Consistent marginals for the spin-1 Ising sawtooth chain with a field along z

Each cell n ∈ ℤ has spins aₙ and bₙ of length 1 (ħ = 1), and

H = Σₙ [aˣₙbˣₙ + bˣₙaˣₙ₊₁ + 0.5 aˣₙaˣₙ₊₁ − 2 (aᶻₙ + bᶻₙ)].

Bound the ground-state energy per cell, e, by requiring a cluster's density matrix to look translation invariant.

Gaps and percentages come from the printed, rounded numbers, unless stated otherwise.

On the consecutive sites a₁, b₁, a₂, b₂ (written a₁…b₂), sharing each term equally among its copies gives

K = (1/2) (aˣ₁bˣ₁ + aˣ₂bˣ₂ + aˣ₁aˣ₂) + bˣ₁aˣ₂ − aᶻ₁ − aᶻ₂ − bᶻ₁ − bᶻ₂,

whose translates add up to H. The sectors of K begin at −4.2118 for even parity of the number of steps down from all spins up and −3.759 for odd. So e ≥ −4.2118 (bounds are verified and rounded outwards). Averaged over translations, the true state has the same reduced density matrix (marginal) on a₁b₁ and a₂b₂, and minimizing ⟨K⟩ under that condition raises the bound to −4.1344. To see what matters, each row below requires one more operator to have the same mean on all its copies in the cluster. Each was picked for its gain and simplicity, from up to 13 tried at that step.

operator | copies' means in the previous optimal density matrix | e ≥ | part of the full gain so far | lost if only this row is dropped (from unrounded values)
(aᶻₙ)² | 0.987, 0.910 | −4.1715 | 52% | 17%
bᶻₙ | 0.935, 0.987 | −4.1555 | 73% | 27%
aˣₙbˣₙ | −0.085, −0.161 | −4.1484 | 82% | 25%
aʸₙbʸₙ | 0.137, 0.081 | −4.1386 | 95% | 14%
(bˣₙ)² | 0.54, 0.45 | −4.1358 | 98% | 4%

The multipliers of these conditions add terms that cancel between translates. Rounded, they give the certificate

K′ = aˣ₁bˣ₁ + bˣ₁aˣ₂ + 0.5 aˣ₁aˣ₂ − aᶻ₁ − aᶻ₂ − 1.94 bᶻ₁ − 0.06 bᶻ₂ + 0.78 (aᶻ₁)² − 0.78 (aᶻ₂)² + 0.44 aʸ₁bʸ₁ − 0.44 aʸ₂bʸ₂ + 0.06 (bˣ₁)² − 0.06 (bˣ₂)².

The sectors of K′ begin at −4.136 for even parity and −4.13882 for odd. So e ≥ −4.1389. The last row's −4.1358 uses the multipliers before rounding, and the full −4.1344 uses all the conditions, in separate certificates.

Matrix-product states of bond dimension χ give e ≤ −4.1305 (χ = 2) and −4.13182 (χ = 4 to 32). The best product state found has −4.00000, so the correlation energy is about 0.13182. The table's three lower bounds impose no condition, equal means for the terms of H, and equal marginals. The gap from the third to −4.13182 is given relative to the correlation energy.

best cluster tried of each length | states | no condition | terms of H | marginals | gap | time
a₁b₁a₂ | 27 | −4.169 | −4.169 | −4.169 | 28% | 0.3 s
a₁…b₂ | 81 | −4.2118 | −4.150 | −4.1344 | 2.0% | 0.07 s
a₁…a₃ | 243 | −4.156 | −4.1375 | −4.13201 | 0.14% | 0.5 s

Hence −4.13201 ≤ e ≤ −4.13182. The lower bound comes from the marginals on a₁…a₃, by a separate certificate that is not printed. On a₁…a₃, operators outside H close 97% of the gap left at −4.1375.

uncertified mean | optimum on 4 spins | on 5 | trial state
aˣₙbˣₙ | −0.120 | −0.125 | −0.127
bˣₙaˣₙ₊₁ | −0.120 | −0.125 | −0.127
aˣₙaˣₙ₊₁ | −0.048 | −0.028 | −0.024
aᶻₙ | 0.966 | 0.966 | 0.966
bᶻₙ | 0.969 | 0.968 | 0.967
(aᶻₙ)² | 0.969 | 0.968 | 0.969
aʸₙbʸₙ | 0.111 | 0.114 | 0.114
(bˣₙ)² | 0.542 | 0.543 | 0.544

The optimum has entropy 0.01 bits on a₁…b₂ but 0.25 on a₁b₁, a drop that no translation-invariant state can have. On a₁…a₃ the drop is 0.18 bits.

With coefficient g on O = aᶻₙ + bᶻₙ, equal marginals within a₁…a₃ and freshly optimized trial states with χ ≤ 16 give:

g | e ≥ | e ≤ | product state | gap | ⟨O⟩ at the optimum | in the trial state
−0.5 | −1.68597 | −1.68561 | −1.68110 | 8.0% | 0.746 | 0.740
−1 | −2.2865 | −2.2813 | −2.1901 | 5.7% | 1.623 | 1.656
−2 | −4.13201 | −4.13182 | −4.00000 | 0.14% | 1.934 | 1.933
−3 | −6.08850 | −6.08812 | −6.00000 | 0.43% | 1.971 | 1.971
−4 | −8.06694 | −8.06659 | −8.00000 | 0.53% | 1.984 | 1.984